Ground state of 15 particles with the Coulomb repulsion 1/r in a 3D harmonic trap

15 identical classical particles move in 3 dimensions, each with the energy U = ρ²/2 at distance ρ from the centre. Each of the 105 pairs adds v = 1/r, with r the straight-line distance. Enclose the lowest energy E₀ over all configurations.

Bounds, including the cost of any other n, are rounded outwards (lower ones down, upper ones up). Gaps come from the printed bounds.

The tangent in r² at r = 2.47 gives v ≥ 0.60728 − 0.033181r² (rounded outwards). As Σ_pairs r² ≤ 15 Σρ², each particle is left with U − 0.497715ρ² ≥ 0, and E₀ ≥ 63.76.

The best of 600 numerical descents (point group D6d), with its particles grouped by ρ, and with distances and energies from the unrounded positions:
particles | ρ | nearest r | ΣU | Σv within
1 | 0 | 1.795 | 0 | 0
14 | 1.8 to 1.81 | 1.62 to 1.8 | 22.986 | 38.246
Pairs between rows add 7.726. The total, verified and rounded up, gives E₀ ≤ 68.958.

Let K(x, x′) = Σ_m K_m(ρ, ρ′) P_m(cos γ), with Legendre polynomials of the angle γ at the centre. If each K_m is a positive semidefinite form in a few functions of ρ, then Σ_ij K, with i = j included, is a sum of squares. Subtracting it and sharing the one-body terms among the pairs gives E₀ ≥ 105 min [v − 2K(x, x′) + W(x) + W(x′)] with W = [U − K(x, x)]/14. With functions adapted to the trial configuration above, a semidefinite program picks K at sampled positions, and the minimum is then bounded rigorously on small cells, and far out by the growth of U. Its dual, the relaxed optimum, is a pair distribution that no configuration need have. The table gives its (uncertified) particle count and mean ρ in zones cut midway between the rows above. Gaps are relative to 15a|v′(a)| = 9.26, with a = 1.62 the median nearest distance.
functions for m = 0, 1, … | relaxed optimum | lower bound | gap | seconds
3 1 1 | 0.47 at 0.33, 14.53 at 1.7 | 66.34 | 28% | 2.8
4 2 1 1 1 | 0.03 at 0.37, 14.97 at 1.7 | 68.295 | 7.2% | 3.0
4 3 2 2 1 1 | 0.99 at ≈0, 14.01 at 1.81 | 68.903 | 0.59% | 3.9
5 3 3 2 2 2 1 1 | 1 at 0.01, 14 at 1.81 | 68.904 | 0.58% | 3.8
6 4 4 3 3 2 2 1 1 1 1 | 1 at ≈0, 14 at 1.81 | 68.913 | 0.49% | 5.2

A harmonic costs nothing on a thin shell where its own sum vanishes. On the trial's largest row, the unrounded angles give Σ_ij P_m(cos γ) = 0, 0.07, 0, 0.32, 0, 35.58, 43.47, 0.04, 2.1, 1.47 for m = 1 to 10. Of the best kernel's gap of 0.045 (with shares from unrounded values), 30% is the trial's Σ_ij K, led by m = 2 (14%) and m = 4 (13%). Passing from sampled positions to whole cells loses 4%, and the rest is pairs above the minimum.

The number n of particles with ρ < 0.875 is 1 in the trial and 1 in the best kernel's relaxed optimum. Once n is fixed, pairs with two, one or no particles there can have separate minima. For n = 1 a new kernel gives 14 × 0.66037 + 91 × 0.655693 ≥ 68.913. One more kernel is made for n = 0 and one for n = 2 to 15 together (19 s in all), and each n takes the best bound from any kernel, the earlier ones included:
n | E, at least
0 | 69.012
1 | 68.913
2 | 69.115
3 | 69.332
4 to 15 | 69.539
Every ground state thus has n = 1, and any other n costs at least 0.054 more. In all, 68.913 ≤ E₀ ≤ 68.958, a gap of 0.49% against the tangent's 56%.